Rydberg blockade on a 19-site patch of the triangular lattice, at detuning Δ = 2

19 atoms sit on a triangular grid of spacing 1 (dots are empty):
   .   1   .   .   .
 .   2   3   .   .
   4   5   6   7   .
 .   8   9  10  11
  12  13  14  15  16
17  18  19   .   .
A radius of 1.9 blockades 66 pairs. No such pair may be doubly excited. In units of half the Rabi frequency, H = −Σ σˣᵢ − Δk on the allowed configurations, where k counts excited atoms and Δ = 2. Bound the lowest energy E₀.

Bounds, including those on Hψ/ψ, ⟨k⟩ and the cliques' levels, are rounded outwards (lower ones down, upper ones up). Widths come from the printed bounds.

Keeping the blockade only inside the cliques {1}, {2,4,5,8}, {3,6,7,9}, {10,11,15,16}, {12,17}, {13,14,18,19} enlarges the space, which can only lower the energy. Each clique is then a superatom whose drive grows as √size, with lowest level −(2 + √(4 + 4×4))/2 > −3.237, −(2 + √(4 + 4×2))/2 > −2.733 and −(2 + √(4 + 4×1))/2 > −2.415, so E₀ ≥ −4×3.237 − 2.733 − 2.415 = −18.096.

Off-diagonal elements are ≤ 0, so E₀ ≥ min Hψ/ψ for any ψ > 0 (Barta). The N(k) configurations with k excitations leave at most F(k) atoms free to be excited. Take ψ = 0.96ᵏ. Then Hψ/ψ (last column) is lowest for an excited set that leaves the most free:
k | N | such a set | its free atoms | F | −k/0.96 − 2k − 0.96F ≥
0 | 1 | {} | {1…19} | 19 | −18.24
1 | 19 | {1} | {4,6…19} | 15 | −17.45
2 | 105 | {1,4} | {6,7,10,11,13…19} | 11 | −16.65
3 | 208 | {1,4,17} | {6,7,10,11,14,15,16,19} | 8 | −16.81
4 | 140 | {1,4,7,16} | {13,14,17,18,19} | 5 | −16.97
5 | 42 | {1,4,7,16,17} | {14,19} | 2 | −17.13
6 | 4 | {1,4,6,16,17,19} | {} | 0 | −18.25
So this ψ gives E₀ ≥ −18.25. From above, ψ = 2.9ᵏ weights the rows by N×8.41ᵏ, mostly k = 3 (3.1%), k = 4 (17.4%), k = 5 (44.0%) and k = 6 (35.3%). The unrounded weights give ⟨k⟩ ≥ 5.110, so E₀ ≤ −(2 + 2/2.9)⟨k⟩ ≤ −13.74.

Now let ψ be any function of k. Barta gives E₀ ≥ −17.14 if every ratio r(k) = ψ(k+1)/ψ(k) has F(k)r(k) ≤ 17.14 − 2k − k/r(k−1). Rounding each down:
  r(0) = 17.14/19 → 0.902
  r(1) = (17.14 − 2 − 1/0.902)/15 → 0.935
  r(2) = (17.14 − 4 − 2/0.935)/11 → 1
  r(3) = (17.14 − 6 − 3/1)/8 → 1.017
  r(4) = (17.14 − 8 − 4/1.017)/5 → 1.041
  r(5) = (17.14 − 10 − 5/1.041)/2 → 1.168
and finally 17.14 − 12 − 6/1.168 ≈ 0.0030 ≥ 0. This is a tridiagonal eigenproblem with squared off-diagonals (k+1)F(k) = 19, 30, 33, 32, 25, 12. Rayleigh's upper bound replaces F(k) by its mean (k+1)N(k+1)/N(k), giving 19, 2²×105/19 ≈ 22.1, 3²×208/105 ≈ 17.8, 4²×140/208 ≈ 10.8, 5²×42/140 ≈ 7.50, 6²×4/42 ≈ 3.43.

Or each excited atom brings its own factor:
atoms | neighbours | factor | true occupation ≈
1, 16, 17 | 1: {2,3,5} | 1.56 | 0.83
2, 11, 18 | 2: {1,3,4,5,6,8} | 0.48 | 0.004
4, 7, 19 | 4: {2,3,5,8,9,12} | 1.31 | 0.65
3, 12, 15 | 3: {1,2,4,5,6,7,9} | 0.51 | 0.001
5, 10, 13 | 5: {1,2,3,4,6,8,9,10,13} | 0.48 | 0.003
6, 8, 14 | 6: {2,3,5,7…11,14} | 0.99 | 0.14
9 | 9: {3…8,10,12,13,14,15,19} | 0.45 | 0.0003
Of the 519 configurations, none is worse than the first of these three:
  {2,9,11,18} excited, none free: −8 − 3/0.48 − 1/0.45 ≥ −16.473
  {1,4,7,14,16,17} excited, none free: −12 − 3/1.56 − 2/1.31 − 1/0.99 ≥ −16.460
  {1,4,6,13,15} excited, none free: −10 − 1/1.56 − 1/1.31 − 1/0.99 − 1/0.48 − 1/0.51 ≥ −16.459
So E₀ ≥ −16.473, against −18.25 with one factor.

Barta's and Rayleigh's bounds, each optimized separately, with parameters counted after symmetry and widths relative to the 3.1395 that driving provably gains below −12:
  ψ(k), from the two tridiagonal eigenvalues (6 parameters): [−17.1380, −13.8217], 106%
  a factor per excited atom (7 parameters): [−16.4555, −15.1086], 43%
  × a function of k (12 parameters): [−15.6957, −15.1115], 19%
  × a factor per free atom (18 parameters, 0.1 s): [−15.2811, −15.1373], 4.6%
  × pair factors at distance 2 in the blockade graph (43 parameters, 0.2 s): [−15.1870, −15.1390], 1.5%
  eigenvector (all 519 configurations): [−15.1396, −15.1395]

Elsewhere ψ(k) gives [−3.94, −3.52] at Δ = −4, [−9.91, −7.50] at Δ = 0 and [−120.61, −120.17] at Δ = 20. For large Δ the ends approach −6Δ − 12/Δ and −6Δ − 3.43/Δ.